Anticommutation bounds for the Ising–Dzyaloshinskii–Moriya model on an 11-site fragment of the body-centred cubic lattice

With Pauli matrices X, Y, Z on 11 sites, H is the sum of
−3ZᵢZⱼ + XᵢYⱼ − YᵢXⱼ on i–j = 1–3, 1–4, 2–3, 2–4, 3–5, 3–6, 4–6, 5–7, 7–8, 7–9, 7–10, 8–11, 9–11, 10–11
Bound its lowest eigenvalue E₀.

Bounds, including those on the stars' eigenvalues, are rounded outwards (lower ones down, upper ones up). Percentages come from the printed bounds.

The 42 terms alone give E₀ ≥ −14×3 − 28×1 = −70. If strings P anticommute in pairs, (Σ cP)² = Σ c². Split H into such groups, and add up their minima:
  −3Z₁Z₃ − Y₂X₃ − Y₃X₆ ≥ −√11
  X₁Y₃ − 3Z₃Z₅ + X₃Y₆ ≥ −√11
  −Y₁X₃ − 3Z₂Z₃ − Y₃X₅ ≥ −√11
  −3Z₁Z₄ + X₂Y₄ + X₄Y₆ ≥ −√11
  X₁Y₄ − Y₂X₄ − 3Z₄Z₆ ≥ −√11
  −Y₁X₄ − 3Z₂Z₄ − Y₄X₆ ≥ −√11
  X₂Y₃ + X₃Y₅ − 3Z₃Z₆ ≥ −√11
  −3Z₅Z₇ + X₇Y₈ − Y₇X₁₀ ≥ −√11
  X₅Y₇ − 3Z₇Z₉ + X₇Y₁₀ ≥ −√11
  −Y₅X₇ − 3Z₇Z₈ − Y₇X₉ ≥ −√11
  −Y₇X₈ + X₇Y₉ − 3Z₇Z₁₀ ≥ −√11
  −3Z₈Z₁₁ + X₉Y₁₁ − Y₁₀X₁₁ ≥ −√11
  X₈Y₁₁ − Y₉X₁₁ − 3Z₁₀Z₁₁ ≥ −√11
  −Y₈X₁₁ − 3Z₉Z₁₁ + X₁₀Y₁₁ ≥ −√11
So E₀ ≥ −14×√11 ≥ −46.433.

Or split H into stars, each with half of each of one site's bonds. Their lowest eigenvalues are at least −3.001 for {1,2,5,6,8,9,10}, −6.001 for {3,7} and −4.501 for {4,11}, so E₀ ≥ −42.011.

From above, take a stabilizer state with Z₁Z₃ = Z₁Z₄ = Z₂Z₃ = Z₃Z₅ = Z₃Z₆ = Z₅Z₇ = Z₇Z₈ = Z₇Z₉ = Z₇Z₁₀ = Z₈Z₁₁ = +1. Then Z₂Z₄ = Z₁Z₃·Z₁Z₄·Z₂Z₃ = +1, Z₄Z₆ = Z₁Z₃·Z₁Z₄·Z₃Z₆ = +1, Z₉Z₁₁ = Z₇Z₈·Z₇Z₉·Z₈Z₁₁ = +1 and Z₁₀Z₁₁ = Z₇Z₈·Z₇Z₁₀·Z₈Z₁₁ = +1. The other 28 terms average 0, as each anticommutes with one of these (X₁Y₃ with Z₁Z₄, Y₁X₃ with Z₁Z₄, X₁Y₄ with Z₁Z₃, Y₁X₄ with Z₁Z₃, X₂Y₃ with Z₁Z₃, Y₂X₃ with Z₁Z₃, X₂Y₄ with Z₁Z₄, Y₂X₄ with Z₁Z₄, …). So E₀ ≤ −14×3 = −42.

A Lanczos vector on 2048 states certifies E₀ ≤ −41.99999. Relative to that upper bound, the groups are 11% off, the stars 0.026% and the stabilizer state <0.001%. A moment bound minimizes ⟨H⟩ requiring only ⟨O†O⟩ ≥ 0, for O in the span of 1 and:
  the 33 single Paulis (90 moments after symmetry): no gain over −70
  the 42 terms, knowing only which anticommute (Lovász): E₀ ≥ −46.433, 11% off
  the terms, with their true products (237 moments): E₀ ≥ −42.0001, <0.001% off
  + all strings on a site or bond (498 moments, 0.1 s): E₀ ≥ −42.0001, <0.001% off
  + products of touching terms (2058 moments, 6 s): E₀ ≥ −42.0001, <0.001% off

Uncertified means of each type of term:
term | Lovász | last relaxation | a ground state
ZZ | 0.905 | 1.000 | 1.000
XY | −0.302 | 0.000 | 0.000
YX | 0.302 | 0.000 | 0.000